19 + 2 unequal charges on the sphere S² with the Gaussian core exp(−3r²)

21 classical particles lie on the unit sphere in ℝ³: 19 of kind A with charge q = 1 and 2 of kind B with charge q = 3. A pair at chord distance r has the energy qq′ times exp(−3r²). Enclose the lowest total energy E₀.

Bounds are rounded outwards (lower ones down, upper ones up). Unless stated otherwise, gaps come from the printed bounds.

With t = x·y = 1 − r²/2, two unit charges have f(t) = exp(6t − 6). The zonal polynomials of S² are P₁ = t, P₂ = (3t² − 1)/2, P₃ = (5t³ − 3t)/2, P₄ = (35t⁴ − 30t² + 3)/8, … By the addition theorem, Σ_ij z_i z_j P_k(t_ij) ≥ 0 for any weights z.

First take z = q. Then any h = Σ c_k P_k ≤ f with c₁, c₂, … ≥ 0 gives E₀ ≥ [625c₀ − 37h(1)]/2, as Σq = 25 and Σq² = 37. That is the Delsarte–Yudin problem for M = 625/37 ≈ 16.892 equal particles. If their low multipoles vanished, a particle's partners would have Σ t^j = M⟨t^j⟩ − 1, with the uniform average ⟨t^j⟩, that is −1, 4.6306, −1, 2.3784, −1, 1.4131, … The best h of degree m touches f at the nodes t of their Gauss or Radau rule, with weights w, and proves 18.5 Σ w f. The table uses the unrounded t and w.
m | t (w) | f(t) | lower bound
1 | −0.063 (15.89) | 0.001699 | 0.49
2 | −1 (3.92), 0.244 (11.97) | 6.144×10⁻⁶, 0.01070 | 2.37
3 | −0.614 (7.73), 0.459 (8.16) | 6.231×10⁻⁵, 0.03887 | 5.87
4 | −1 (1.67), −0.366 (7.78), 0.546 (6.44) | 6.144×10⁻⁶, 0.0002752, 0.06560 | 7.85
5 | −0.815 (3.87), −0.157 (6.62), 0.592 (5.4) | 1.862×10⁻⁵, 0.0009640, 0.08672 | 8.77
6 | −1 (0.5), −0.748 (3.86), −0.122 (6.27), 0.598 (5.27) | 6.144×10⁻⁶, 2.788×10⁻⁵, 0.001193, 0.08937 | 8.85

A single h touches f at the same t for all pairs, whatever their charges. Instead give pairs of the kinds a and b their own h_ab = c_ab + Σ G_k[a, b] P_k ≤ f. If the matrices G_k are positive semidefinite, each multipole term T_k = ½ Σ_ij q_i q_j G_k[a_i, a_j] P_k(t_ij) is nonnegative, and E is a constant plus Σ_pairs qq′(f − h_ab) + Σ T_k. A certificate of degree 4, checked in interval arithmetic, is
h_AA = 0.0568 + 0.1539 P₁ + 0.166 P₂ + 0.1215 P₃ + 0.0526 P₄
h_AB = 0.04553 + 0.1113 P₁ + 0.1132 P₂ + 0.071 P₃ + 0.0235 P₄
h_BB = 0.03402 + 0.0805 P₁ + 0.0773 P₂ + 0.0415 P₃ + 0.0105 P₄
The G_k pass an exact positivity test, with determinants 1.3×10⁻⁶, 1.8×10⁻⁵, 1.3×10⁻⁶, 5.0×10⁻⁸. The constant is qq′c_ab for each pair, less ½q² Σ_k G_k[a, a] for each particle:
E₀ ≥ 171 × 0.0568 + 114 × 0.04553 + 9 × 0.03402 − 9.5 × 0.494 − 9 × 0.2098 = 8.6282.

Semidefinite programs give the best certificates. The middle columns are the dual optimum's nearest shell with at least 0.05 partners, as t (partners), and are uncertified.
degree | A around A | A around B | B around B | lower bound | seconds
1 | −0.034 (18) | −0.094 (19) | −0.153 (1) | 0.51 | 0.08
2 | 0.284 (13.64) | 0.2 (13.89) | 0.116 (1) | 2.50 | 0.1
4 | 0.614 (7.2) | 0.455 (7.37) | 0.336 (1) | 8.63 | 0.2
6 | 0.701 (4.99) | 0.501 (6.27) | 0.372 (1) | 10.239 | 0.3
8 | 0.71 (4.72) | 0.519 (5.69) | 0.402 (1) | 10.3665 | 0.4
13 | 0.711 (4.65) | 0.521 (5.65) | 0.402 (1) | 10.3747 | 0.6
22 | 0.711 (4.65) | 0.521 (5.65) | 0.402 (1) | 10.3747 | 1.2

The best of 800 numerical descents (point group C1) has its nearest pairs in these ranges (up to four in a row).
pairs | t (partners) | energy of all such pairs
A around A | 0.77 to 0.57 (4.63), 0.48 to 0.46 (0.21), 0.37 to −0.17 (6), −0.24 to −0.26 (0.32) | 8.22515
A around B | 0.58 to 0.45 (5.5), 0.01 (0.5), −0.07 to −0.23 (6), −0.29 (0.5) | 1.99457
B around B | 0.39 (1) | 0.22860
So 10.3747 ≤ E₀ ≤ 10.4484. Relative to the upper bound, the gap is 15% with a single h of degree 6, and with matrices 95% at degree 1, 76% at 2, 17% at 4, 2.0% at 6, 0.78% at 8, 0.71% at 13 and 0.71% at 22.

From unrounded values, the last gap comes from f − h on AB pairs (23%), T₇ (19%), f − h on AA pairs (18%), T₆ (12%) and other terms, each no larger (28% in all). In the degree-22 certificate, the top eigenvectors of G₁, G₂, …, times the charges, weight a B 2.09, 1.92, 1.63, 1.14, 0.41, −0.59, −1.65 times as much as an A, against the charge ratio 3.